Which solvable potential comes closest to a rounded cone in five dimensions?

In the continuum in five dimensions, H = −∇² + V(r) (ħ = 1, mass ½), with V(r) = √(1 + r²). With n radial nodes, bound the levels (n = 0, ℓ = 1), (n = 1, ℓ = 0), (n = 0, ℓ = 2) and (n = 2, ℓ = 0) by pointwise comparison with solvable potentials. Errors, in brackets, are relative to the kinetic energy.

Bounds are rounded outwards (lower ones down, upper ones up); bounds on U − W may have an extra margin. Errors and the gap come from the printed numbers.

Let U be V plus the centrifugal term. If U − W ≥ c everywhere, min–max puts each level above c plus W's level, and U − W ≤ c puts it below. Each c is proved in interval arithmetic, for rounded parameters. Only some of the forms tried are listed. On each side the last is the best, leaving aside any that barely improves on a simpler one. Errors are measured from the middle of the node count's interval.

For n = 0, ℓ = 1, U = √(1 + r²) + 6/r², and a validated node count gives 4.43132 < E < 4.43133, with a kinetic energy near 1.36.
- The Coulomb form, W = s(s − 1)/r² − b/r, has the level −b²/(2n + 2s)². With s = 3 and b = 6.7: W = 6/r² − 6.7/r and U − W ≥ 5.36, tightest at r ≈ 2.7. Adding −(6.7/6)² ≈ −1.247 gives E ≥ 4.11 (24%).
- The Pöschl–Teller form, W = α²s(s − 1)/sinh²(αr) − α²b(b + 1) sech²(αr), has the level −α²(b − s − 2n)² if b > s + 2n. With α = 0.19, s = 2.9 and b = 12.8: W = 0.198911/sinh²(0.19r) − 6.376704 sech²(0.19r) and U − W ≥ 7.95988, tightest at r ≈ 1.9 and 3.4. Adding −(0.19·9.9)² ≈ −3.53816 gives E ≥ 4.4217 (0.71%).
- From below, the search found no gain from moving s away from 3 in the Coulomb form.
- The oscillator form, W = s(s − 1)/r² + b²r², has the level b(4n + 2s + 1). With s = 3 and b = 0.4: W = 6/r² + 0.16r² and U − W ≤ 1.7226, tightest at r ≈ 3.0. Adding 0.4·7 ≈ 2.8000 gives E ≤ 4.523 (6.7%).
- The trigonometric Rosen–Morse form, W = s(s − 1)α²/sin²(αr) − bα cot(αr), has the level −b²/(2n + 2s)² + α²(n + s)² inside a wall at π/α. With α = 0.36, s = 3.9 and b = 7.29: W = 1.465776/sin²(0.36r) − 2.6244 cot(0.36r) and U − W ≤ 3.3575, tightest at r ≈ 1.9 and 3.7. Adding 1.404² − (7.29/7.8)² ≈ 1.0977 gives E ≤ 4.456 (1.8%).
- From above, the search found no gain from moving s away from 3 in the oscillator form.
The gap is 2.5%. This is how far the two best curves lie from U:
r | 1.4 | 2 | 2.8 | 3.8 | 4.8
probability inside r | 2% | 14% | 48% | 86% | 98%
Pöschl–Teller, below | 0.0219 | 0.0009 | 0.0035 | 0.0035 | 0.0728
trigonometric Rosen–Morse, above | 0.1021 | 0.0004 | 0.0125 | 0.0007 | 0.1126

For n = 1, ℓ = 0, U = √(1 + r²) + 2/r², and a validated node count gives 5.0701 < E < 5.0702, with a kinetic energy near 1.58.
- Coulomb, with s = 2 and b = 6.73: W = 2/r² − 6.73/r and U − W ≥ 5.371, tightest at r ≈ 2.7. Adding −(6.73/6)² ≈ −1.258 gives E ≥ 4.11 (61%).
- Pöschl–Teller, with α = 0.18, s = 1.92 and b = 14.4: W = 0.05723136/sinh²(0.18r) − 7.185024 sech²(0.18r) and U − W ≥ 8.6006, tightest at r ≈ 1.3 and 4.4. Adding −(0.18·10.48)² ≈ −3.5585 gives E ≥ 5.042 (1.8%).
- Oscillator, with s = 2 and b = 0.371: W = 2/r² + 0.137641r² and U − W ≤ 1.954, tightest at r ≈ 3.5. Adding 0.371·9 ≈ 3.339 gives E ≤ 5.30 (15%).
- Trigonometric Rosen–Morse, with α = 0.38, s = 2.88 and b = 6.02: W = 0.78183936/sin²(0.38r) − 2.2876 cot(0.38r) and U − W ≤ 3.5938, tightest at r ≈ 1.3 and 4.4. Adding 1.4744² − (6.02/7.76)² ≈ 1.5720 gives E ≤ 5.166 (6.1%).

For n = 0, ℓ = 2, U = √(1 + r²) + 12/r², and a validated node count gives 5.20439 < E < 5.20440, with a kinetic energy near 1.64.
- Coulomb, with s = 4 and b = 9.93: W = 12/r² − 9.93/r and U − W ≥ 6.455, tightest at r ≈ 3.2. Adding −(9.93/8)² ≈ −1.541 gives E ≥ 4.91 (18%).
- Pöschl–Teller, with α = 0.15, s = 3.81 and b = 18.5: W = 0.24088725/sinh²(0.15r) − 8.116875 sech²(0.15r) and U − W ≥ 10.05219, tightest at r ≈ 2.5. Adding −(0.15·14.69)² ≈ −4.85541 gives E ≥ 5.1967 (0.47%).
- Oscillator, with s = 4 and b = 0.37: W = 12/r² + 0.1369r² and U − W ≤ 1.9631, tightest at r ≈ 3.5. Adding 0.37·9 ≈ 3.3300 gives E ≤ 5.294 (5.5%).
- Trigonometric Rosen–Morse, with α = 0.31, s = 5.04 and b = 9.85: W = 1.95674976/sin²(0.31r) − 3.0535 cot(0.31r) and U − W ≤ 3.7345, tightest at r ≈ 2.4 and 4.1. Adding 1.5624² − (9.85/10.08)² ≈ 1.4862 gives E ≤ 5.221 (1.0%).

For n = 2, ℓ = 0, U = √(1 + r²) + 2/r², and a validated node count gives 6.3665 < E < 6.3666, with a kinetic energy near 2.02.
- Pöschl–Teller, with α = 0.16, s = 1.92 and b = 17.6: W = 0.04521984/sinh²(0.16r) − 8.380416 sech²(0.16r) and U − W ≥ 9.8047, tightest at r ≈ 5.2. Adding −(0.16·11.68)² ≈ −3.4924 gives E ≥ 6.312 (2.7%).
- Oscillator, with s = 2 and b = 0.332: W = 2/r² + 0.110224r² and U − W ≤ 2.379, tightest at r ≈ 4.4. Adding 0.332·13 ≈ 4.316 gives E ≤ 6.70 (17%).
- Trigonometric Rosen–Morse, with α = 0.33, s = 3.05 and b = 7.52: W = 0.68089725/sin²(0.33r) − 2.4816 cot(0.33r) and U − W ≤ 4.317, tightest at r ≈ 1.3 and 5.4. Adding 1.6665² − (7.52/10.1)² ≈ 2.223 gives E ≤ 6.54 (8.6%).

By these comparisons, the step from (n = 0, ℓ = 1) up to (n = 1, ℓ = 0) is between 0.58 and 0.75, which proves their order.